Casimir bounds for spins 3/2 on a pentagonal prism with all its sides capped

All 15 sites have spin s = 3/2. H = Σ J Sᵢ·Sⱼ over 35 bonds:
J = 4 on 1–11, 1–15, 2–11, 2–12, 3–12, 3–13, 4–13, 4–14, 5–14, 5–15
J = 1 on the path 1–2–…–5, the path 6–7–…–10, 1–5, 1–6, 2–7, 3–8, 4–9, 5–10, 6–10, 6–11, 6–15, 7–11, 7–12, 8–12, 8–13, 9–13, 9–14, 10–14, 10–15
Bound E₀, the lowest of its 1.1×10⁹ energies, by splitting H into solvable pieces.

Bounds are rounded outwards (lower ones down, upper ones up). Gaps, the slack and its shares come from the printed numbers.

If H is a sum of pieces, E₀ is at least the sum of their lowest eigenvalues. S(A) sums the spins on the sites A, so S(A)² = Σ s(s+1) + 2Σ Sᵢ·Sⱼ. Two such spins of sizes a and b, coupled to c (written a ⊗ b → c), have S(A)·S(B) = [c(c+1) − a(a+1) − b(b+1)]/2. Images are under the 10 symmetries generated by (2 5)(3 4)(7 10)(8 9)(11 15)(12 14) and (1 2)(3 5)(6 7)(8 10)(12 15)(13 14).

Minimizing each bond, E₀ ≥ −25×(3/2)×(3/2 + 1) − 10×4×(3/2)×(3/2 + 1) = −243.75. That would need S₁·S(2,5,6,11,15) = −5×3.75 = −18.75, below its minimum −12.75.

A star is a site with some of its neighbours. A linear program shares the couplings among stars:
  0.5 S₁·S(2,11,15) ≥ −0.5×(3/2)×(9/2 + 1) = −4.125 [10 images]
  S₁·S(6,11,15) ≥ −(3/2)×(9/2 + 1) = −8.25; likewise S₂·S(7,11,12), S₃·S(8,12,13), S₄·S(9,13,14) and S₅·S(10,14,15)
  S₁₁·S(1,2,6) ≥ −(3/2)×(9/2 + 1) = −8.25 [10 images]
  0.5 S₆·S(7,10) ≥ −0.5×(3/2)×(3 + 1) = −3; likewise S₇·S(6,8), S₈·S(7,9), S₉·S(8,10) and S₁₀·S(6,9)
Pairs in several pieces get their full J: 2×0.5 = 1 on 1–2, 6–7; 3×1 + 2×0.5 = 4 on 1–11 (and pairs equivalent by symmetry). So E₀ ≥ −10×4.125 − 5×8.25 − 10×8.25 − 5×3 = −180. No weights do better: ⟨Sᵢ·Sⱼ⟩ = −2.25 on 1–2, 1–6, 6–11; −3 on 1–11, 6–7 (and images) obeys all such inequalities at this energy. But it makes S(1,2,11)² = 11.25 + 2×(−2.25 − 2×3) = −5.25, below its minimum 0.75.

Adding triangles:
  0.5 S(1,2,11)² ≥ 0.5×(1/2)×(3/2) = 0.375; likewise S(1,5,15)², S(2,3,12)², S(3,4,13)² and S(4,5,14)²
  0.25 S(1,6,11)² ≥ 0.25×(1/2)×(3/2) = 0.1875 [10 images]
  0.25 S₆·S(7,10) ≥ −0.25×(3/2)×(3 + 1) = −1.5; likewise S₇·S(6,8), S₈·S(7,9), S₉·S(8,10) and S₁₀·S(6,9)
  0.25 S(6,7,11)² ≥ 0.25×(1/2)×(3/2) = 0.1875; likewise S(6,10,15)², S(7,8,12)², S(8,9,13)² and S(9,10,14)²
  2.5 S₁₁·S(1,2) ≥ −2.5×(3/2)×(3 + 1) = −15; likewise S₁₂·S(2,3), S₁₃·S(3,4), S₁₄·S(4,5) and S₁₅·S(1,5)
Pairs in several pieces get their full J: 2×0.5 = 1 on 1–6, 6–11; 2.5 + 1 + 0.5 = 4 on 1–11; 0.5 + 2×0.25 = 1 on 6–7 (and pairs equivalent by symmetry). Subtract the squares' s(s+1) terms, 18.75×3.75 = 70.3125. So E₀ ≥ 5×0.375 + 10×0.1875 − 5×1.5 + 5×0.1875 − 5×15 − 70.3125 = −148.125. Bicliques such as S(1,7)·S(2,6,11) gain nothing.

S(A)², S(B)² and S(A)·S(B) commute, so mixed pieces are solvable too, bonded or not:
  −(3/100) S₁·S(2,3,7,8,12) + (3/200) S(2,3,7,8,12)² is least at 3/2 ⊗ 3/2 → 3: −(3/100)×(9/4) + (3/200)×(15/4) = −9/800 [10 images]
  −(1/25) S(6,7)·S(3,4,9,12) + (3/200) S(6,7)² + (3/200) S(3,4,9,12)² is least at 3 ⊗ 4 → 7: −(1/25)×12 + (3/200)×12 + (3/200)×20 = 0 [10 images]
  −(3/25) S₁·S(2,6,7,10) + (3/100) S(2,6,7,10)² is least at 3/2 ⊗ 3 → 9/2: −(3/25)×(9/2) + (3/100)×12 = −9/50 [10 images]
  −(11/100) S(1,3)·S(2,4,7) + (1/40) S(1,3)² + (9/200) S(2,4,7)² is least at 3 ⊗ 7/2 → 13/2: −(11/100)×(21/2) + (1/40)×12 + (9/200)×(63/4) = −117/800 [10 images]
  (49/50) S₁₁·S(1,2,6,7) + (19/100) S(1,2,6,7)² is least at 3/2 ⊗ 3 → 3/2: (49/50)×(−6) + (19/100)×12 = −18/5 [5 images]
  (13/100) S₆·S(7,10) + (1/50) S(7,10)² is least at 3/2 ⊗ 3 → 3/2: (13/100)×(−6) + (1/50)×12 = −27/50 [5 images]
  (293/100) S₁₁·S(1,2) + (73/100) S(1,2)² is least at 3/2 ⊗ 3 → 3/2: (293/100)×(−6) + (73/100)×12 = −441/50 [5 images]
  (1/100) S₆·S₁₂ ≥ −(1/100)×(3/2)×(3/2 + 1) = −3/80; likewise S₆·S₁₄, S₇·S₁₃, S₇·S₁₅, S₈·S₁₁, S₈·S₁₄, S₉·S₁₂, S₉·S₁₅, S₁₀·S₁₁ and S₁₀·S₁₃
Pairs in several pieces get their full J: 73/50 + 19/50 + 4×3/100 − 2×3/100 − 6×11/100 − 2×3/25 = 1 on 1–2; 2×9/100 + 2×1/20 − 2×3/100 − 2×11/100 = 0 on 1–3; 2×19/50 + 2×9/100 + 2×3/50 + 6×3/100 − 2×3/25 = 1 on 1–6; 19/50 + 3/50 + 3×3/100 − 3/100 − 1/25 − 2×11/100 − 2×3/25 = 0 on 1–7; 9/100 + 3/50 − 3/100 − 3×1/25 = 0 on 1–8; 293/100 + 49/50 + 3×3/100 = 4 on 1–11; 3/100 − 3/100 = 0 on 1–12; 19/50 + 2×13/100 + 4×3/50 + 4×3/100 = 1 on 6–7; 2×3/50 + 1/25 − 4×1/25 = 0 on 6–8; 49/50 + 2×3/100 − 1/25 = 1 on 6–11; 3/100 + 1/100 − 1/25 = 0 on 6–12 (and pairs equivalent by symmetry). Subtract the squares' s(s+1) terms, 16×(15/4) = 60. So E₀ ≥ −10×9/800 − 10×9/50 − 10×117/800 − 5×18/5 − 5×27/50 − 5×441/50 − 10×3/80 − 60 = −2571/20.

Any state's mean energy bounds E₀ from above. A collinear state with 6, 8, 11…15 down frustrates 13 bonds and gives −10×9 − 12×2.25 + 13×2.25 = −87.75. In a coupled state Sᵢ acts as gᵢS(A) (projection theorem), with g = 1 at first. Joining A to B adds the energy K times the product S(A)·S(B), where K = Σ J gᵢgⱼ over the bonds between them:
  Align S(1,2) to 3: g = 1/2, inner bonds 1×2.25 = 2.25.
  Align S(8,10) to 3: g = 1/2.
  Align S(12,13) to 3: g = 1/2.
  Align S(14,15) to 3: g = 1/2.
  S₆ with S₇, 3/2 ⊗ 3/2 → 1: product (2 − 3.75 − 3.75)/2 = −2.75, K = 1, energy −2.75; g scales by 1/2 and 1/2.
  S₅ with S(14,15), 3/2 ⊗ 3 → 3/2: product (3.75 − 3.75 − 12)/2 = −6, K = 2×4×(1/2) = 4, energy −24; g scales by (3.75 − 6)/3.75 = −3/5 and 8/5.
  S(1,2) with S₁₁, 3 ⊗ 3/2 → 3/2: product (3.75 − 12 − 3.75)/2 = −6, K = 2×4×(1/2) = 4, energy −24; g scales by (12 − 6)/3.75 = 8/5 and −3/5.
  S(8,10) with S₉, 3 ⊗ 3/2 → 3/2: product (3.75 − 12 − 3.75)/2 = −6, K = 2×1×(1/2) = 1, energy −6; g scales by (12 − 6)/3.75 = 8/5 and −3/5.
  S₃ with S(12,13), 3/2 ⊗ 3 → 3/2: product (3.75 − 3.75 − 12)/2 = −6, K = 2×4×(1/2) = 4, energy −24; g scales by (3.75 − 6)/3.75 = −3/5 and 8/5.
  S(6,7) with S(8,9,10), 1 ⊗ 3/2 → 1/2: product (0.75 − 2 − 3.75)/2 = −2.5, K = 2×1×(1/2)×(4/5) = 0.8, energy −2; g scales by (2 − 2.5)/0.75 = −2/3 and 5/3.
  S₄ with S(6…10), 3/2 ⊗ 1/2 → 2: product (6 − 3.75 − 0.75)/2 = 0.75, K = 1×(−1) = −1, energy −0.75; g scales by (3.75 + 0.75)/6 = 3/4 and 1/4.
  S(1,2,11) with S(4,6…10), 3/2 ⊗ 2 → 7/2: product (15.75 − 3.75 − 6)/2 = 3, K = 2×1×(−1/12)×(4/5) + 2×1×(−3/5)×(−1/12) = −1/30, energy −0.1; g scales by (3.75 + 3)/15.75 = 3/7 and 4/7.
  S(1,2,4,6…11) with S(3,12,13), 7/2 ⊗ 3/2 → 2: product (6 − 15.75 − 3.75)/2 = −6.75, K = 1073/525, energy −9657/700; g scales by (15.75 − 6.75)/6 = 3/2 and −1/2.
  S(1,2,3,4,6…13) with S(5,14,15), 2 ⊗ 3/2 → 1/2: product (0.75 − 6 − 3.75)/2 = −4.5, K = 1073/350, energy −9657/700.
So E₀ ≤ 2.25 − 2.75 − 3×24 − 6 − 2 − 0.75 − 0.1 − 2×9657/700 < −108.94, with S = 1/2.

method | certified E₀ | relative gap to −118.41
35 bonds | ≥ −243.75 | 106%
+ 315 stars | ≥ −180.00 | 52%
+ 20 triangles | ≥ −148.13 | 25%
+ 40 bicliques | ≥ −148.13 | 25%
65 pieces as above | ≥ −128.55 | 8.6%
best mixed pieces found on pairs, ≤ 6 connected sites, stars or bicliques (0.4 s) | ≥ −127.27 | 7.5%
SDP, ⟨O†O⟩ ≥ 0 for O linear in the spins (15 moments, <0.1 s) | ≥ −151.08 | 28%
SDP, O quadratic (618 moments, 1 s) | ≥ −120.46 | 1.7%
collinear | ≤ −87.75 | 26%
coupled | ≤ −108.94 | 8.0%
matrix-product state (80 multiplets kept, S = 1/2, 5 s) | ≤ −118.41 | 0

Uncertified ⟨Sᵢ·Sⱼ⟩, averaged over images, in the matrix-product state (coupled state in brackets): 1.72 (1.70) on 1–2, −0.22 (0.08) on 1–6, −2.80 (−2.63) on 1–11, −2.45 (−2.15) on 6–7, −0.17 (−0.18) on 6–11. The last split's slack, −118.41 + 128.55 = 10.14, divides among its pieces by how far their means in that state (from unrounded correlations) exceed their minima:
piece | mean | minimum | share with images
0.98 S₁₁·S(1,2,6,7) + 0.19 S(1,2,6,7)² | −3.13 | −3.6 | 23%
−0.11 S(1,3)·S(2,4,7) + 0.025 S(1,3)² + 0.045 S(2,4,7)² | 0.06 | −117/800 | 20%
2.93 S₁₁·S(1,2) + 0.73 S(1,2)² | −8.41 | −8.82 | 20%
−0.04 S(6,7)·S(3,4,9,12) + 0.015 S(6,7)² + 0.015 S(3,4,9,12)² | 0.133 | 0 | 13%
−0.12 S₁·S(2,6,7,10) + 0.03 S(2,6,7,10)² | −0.067 | −0.18 | 11%
−0.03 S₁·S(2,3,7,8,12) + 0.015 S(2,3,7,8,12)² | 0.034 | −9/800 | 4%
0.13 S₆·S(7,10) + 0.02 S(7,10)² | −0.460 | −0.54 | 4%
0.01 S₆·S₁₂ | −0.001 | −0.0375 | 4%
Rounding makes the shares total 99%.